Eleven impenetrable particles of unequal masses

Point particles of masses 1, 1, 4, 1, 4, 1, 4, 4, 4, 4 and 1 keep that order in a hard box of length 1. H = −Σ(1/mᵢ)∂ᵢ², and ψ vanishes at every contact, so this is a billiard in an 11-simplex. Bound its ground energy E, in units of π².

Bounds are rounded outwards (lower ones down, upper ones up). Percentages come from the printed bounds.

Equal masses m are free fermions with E = 506/m, and adding mass lowers E, so 253/2 ≤ E ≤ 506.

Let s₀, …, s₁₁ be the gaps. Their product φ is positive, and its local energy Hφ/φ, whose minimum is a lower bound (Barta), is 2/(s₀s₁) + 2/(s₁s₂) + 1/(2s₂s₃) + 2/(s₃s₄) + 1/(2s₄s₅) + 2/(s₅s₆) + 1/(2s₆s₇) + 1/(2s₇s₈) + 1/(2s₈s₉) + 1/(2s₉s₁₀) + 2/(s₁₀s₁₁). Apply AM–GM with the weights (7, 6, 2, 7, 2, 7, 3, 4, 4, 3, 8)/53. The resulting monomial is least at s = (7, 13, 8, 9, 9, 9, 10, 7, 8, 7, 11, 8)/106, so π²E ≥ 8×53³/(6⁶·7⁴²·8³⁶·9²⁷·10¹⁰·11¹¹·12⁶·13¹³·16⁸)^(1/53), or E ≥ 174.7.

Dropping the kinetic energy of every (k + 1)-th particle turns it into a wall that may stand anywhere. A block between walls costs e/length², and by Hölder the blocks together cost at least (Σ∛e)³. Unequal blocks are triangles and tetrahedra, certified by finite elements. Their e and all cube roots are rounded down.

k | frozen particles | blocks' masses and e | cost
1 | 1, 3, 5, 7, 9, 11 | (1) 1; (1) 1; (1) 1; (4) 1/4; (4) 1/4 | (1 + 1 + 1 + 0.629 + 0.629)³ ≥ 77.19
1 | 2, 4, 6, 8, 10 | (1) 1; (4) 1/4; (4) 1/4; (4) 1/4; (4) 1/4; (1) 1 | (1 + 0.629 + 0.629 + 0.629 + 0.629 + 1)³ ≥ 92.10
2 | 1, 4, 7, 10 | (1, 4) 2.812; (4, 1) 2.812; (4, 4) 5/4; (1) 1 | (1.411 + 1.411 + 1.077 + 1)³ ≥ 117.5
2 | 2, 5, 8, 11 | (1) 1; (4, 1) 2.812; (1, 4) 2.812; (4, 4) 5/4 | (1 + 1.411 + 1.411 + 1.077)³ ≥ 117.5
2 | 3, 6, 9 | (1, 1) 5; (1, 4) 2.812; (4, 4) 5/4; (4, 1) 2.812 | (1.709 + 1.411 + 1.077 + 1.411)³ ≥ 176.3
3 | 1, 5, 9 | (1, 4, 1) 10.34; (1, 4, 4) 6.327; (4, 1) 2.812 | (2.178 + 1.849 + 1.411)³ ≥ 160.8
3 | 2, 6, 10 | (1) 1; (4, 1, 4) 6.027; (4, 4, 4) 7/2; (1) 1 | (1 + 1.819 + 1.518 + 1)³ ≥ 152.0
3 | 3, 7, 11 | (1, 1) 5; (1, 4, 1) 10.34; (4, 4, 4) 7/2 | (1.709 + 2.178 + 1.518)³ ≥ 157.9
3 | 4, 8 | (1, 1, 4) 9.474; (4, 1, 4) 6.027; (4, 4, 1) 6.327 | (2.115 + 1.819 + 1.849)³ ≥ 193.4

Each particle moves in k of its k + 1 rows, so E ≥ 77.19 + 92.10 ≥ 169.2, E ≥ (117.5 + 117.5 + 176.3)/2 ≥ 205.6 and E ≥ (160.8 + 152.0 + 157.9 + 193.4)/3 ≥ 221.3. From above, try Πsᵃ, with a power a for each gap.

gap | adjacent Σ1/m | a | Σ(1/m)/(2a − 1) | mean s
s₀ | 1 | 3/2 | 1/2 | 4/47 = 0.085
s₁ | 1 + 1 = 2 | 7/4 | 4/5 | 4.5/47 = 0.096
s₂ | 1 + 1/4 = 5/4 | 3/2 | 5/8 | 4/47 = 0.085
s₃ | 1/4 + 1 = 5/4 | 3/2 | 5/8 | 4/47 = 0.085
s₄ | 1 + 1/4 = 5/4 | 3/2 | 5/8 | 4/47 = 0.085
s₅ | 1/4 + 1 = 5/4 | 3/2 | 5/8 | 4/47 = 0.085
s₆ | 1 + 1/4 = 5/4 | 3/2 | 5/8 | 4/47 = 0.085
s₇ | 1/4 + 1/4 = 1/2 | 5/4 | 1/3 | 3.5/47 = 0.074
s₈ | 1/4 + 1/4 = 1/2 | 5/4 | 1/3 | 3.5/47 = 0.074
s₉ | 1/4 + 1/4 = 1/2 | 5/4 | 1/3 | 3.5/47 = 0.074
s₁₀ | 1/4 + 1 = 5/4 | 3/2 | 5/8 | 4/47 = 0.085
s₁₁ | 1 | 3/2 | 1/2 | 4/47 = 0.085

With Σ(2a + 1) = 47 and the fourth column's sum, Dirichlet's integral gives π²E ≤ 46×45×(131/20)/4. A polynomial factor improves on it:

degree | terms | E ≤ | excess over 221.3 | time
0 | 1 | 343.5 | 55% | 8 ms
1 | 12 | 336.7 | 52% | 9 ms
2 | 78 | 310.4 | 40% | 20 ms
3 | 364 | 302.6 | 37% | 0.3 s

So 221.3 ≤ E ≤ 302.6, where the lower bound is that of k = 3. The last trial state has the mean gaps (0.083, 0.104, 0.090, 0.089, 0.089, 0.088, 0.088, 0.067, 0.067, 0.067, 0.087, 0.081).